A Delsarte–Yudin test of the 2-element subsets of 10 objects as a ground state of 1/(r² + 1)² on S⁸

N = 45 classical particles lie on the unit sphere in ℝ⁹, and r is the chord between two. The energy E sums 1/(r² + 1)² over all 990 pairs, and E₀ is its minimum. The candidate is the vectors in ℝ¹⁰ with 2 entries 8 and 8 entries −2, normalized, in the hyperplane of zero sum.

Bounds are rounded outwards (lower ones down, upper ones up). Unlike other decimals, differences from a bound (also as percentages) use its printed value.

Each has squared length 160. Moving j of the positive entries, in C(2, j) C(8, j) ways, lowers the dot product by 100j, so the inner product of the unit vectors is 1 − (5/8)j.

With t = x·y = 1 − r²/2, a pair has f(t) = 1/(3 − 2t)². The zonal polynomials of S⁸ are P₁ = t, P₂ = (9t² − 1)/8, P₃ = (11t³ − 3t)/8, P₄ = (143t⁴ − 66t² + 3)/80, … Decimals are calculated from unrounded values, and then rounded.
t | partners n | f | P₂ | P₃ | P₄
−1/4 | 28 | 4/49 | −7/128 | 37/512 | −29/4096
3/8 | 16 | 16/81 | 17/512 | −279/4096 | −2829/65536
So E/N = ½ Σ n f = 1544/567. The candidate's structure factors S_k = 1 + Σ n P_k are S₁ = 0, S₂ = 0, S₃ = 495/256, S₄ = 455/4096, so it's a 2-design. Any configuration's S_k are sums of squares, and for h = Σ c_k P_k,
2E/N = 45c₀ − h(1) + Σ n (f − h) + Σ_(k≥1) c_k S_k.
A bound needs h ≤ f and c₁, c₂, … ≥ 0.

Interpolating f at its own −1/4, −1/4, 3/8, 3/8 gives Newton coefficients 4/49, 32/343, 4096/27783, 47104/250047, and h = 0.128753 + 0.194838 P₁ + 0.151979 P₂ + 0.137004 P₃. It proves E₀/N ≥ 2.5906, and misses the candidate by (c₃S₃)/2 ≈ 0.13.

In an ideal 3-design, the 44 partners would have Σt = −1, Σt² = 4, Σt³ = −1. Gauss quadrature puts them at the roots of 35t² + 8t − 3, with weights 15.59, 28.41. The divided differences of f at −3/7, −3/7, 1/5, 1/5 are
order 0: 49/729, 49/729, 25/169, 25/169
order 1: 1372/19683, 15820/123201, 500/2197
order 2: 0.0933915, 0.157778
order 3: 0.102434
Newton's products expand as
t + 3/7 = 3/7 + P₁
(t + 3/7)² = 130/441 + (6/7) P₁ + (8/9) P₂
(t + 3/7)²(t − 1/5) = 16/441 + (768/2695) P₁ + (184/315) P₂ + (8/11) P₃
So h = 0.128336 + 0.178945 P₁ + 0.142849 P₂ + 0.0744973 P₃. The slack f − h = (4900/43243551)(t + 3/7)²(t − 1/5)²(1707 − 904t)/(3/2 − t)² is nonnegative on [−1, 1). Hence E₀/N ≥ (45c₀ − h(1))/2 ≈ (45 × 0.128336 − 0.524627)/2, and
2.6252 ≤ E₀/N ≤ 2.7232.

These bounds differ by 0.0980, which is 54% of the 0.181 saved over random positions. Of the slack, 6.6% comes from t = −1/4, 19.8% from t = 3/8 and 73.6% from S₃. The candidate is not a ground state: numerical descent reaches a verified E/N ≤ 2.6295, which is below the candidate's E/N by 0.0936, or 96% of the gap. So 2.6252 ≤ E₀/N ≤ 2.6295.

Lower degrees give 2.37 (degree 1, contacts at −0.023) and 2.53 (degree 2, contacts at −1, 0.07).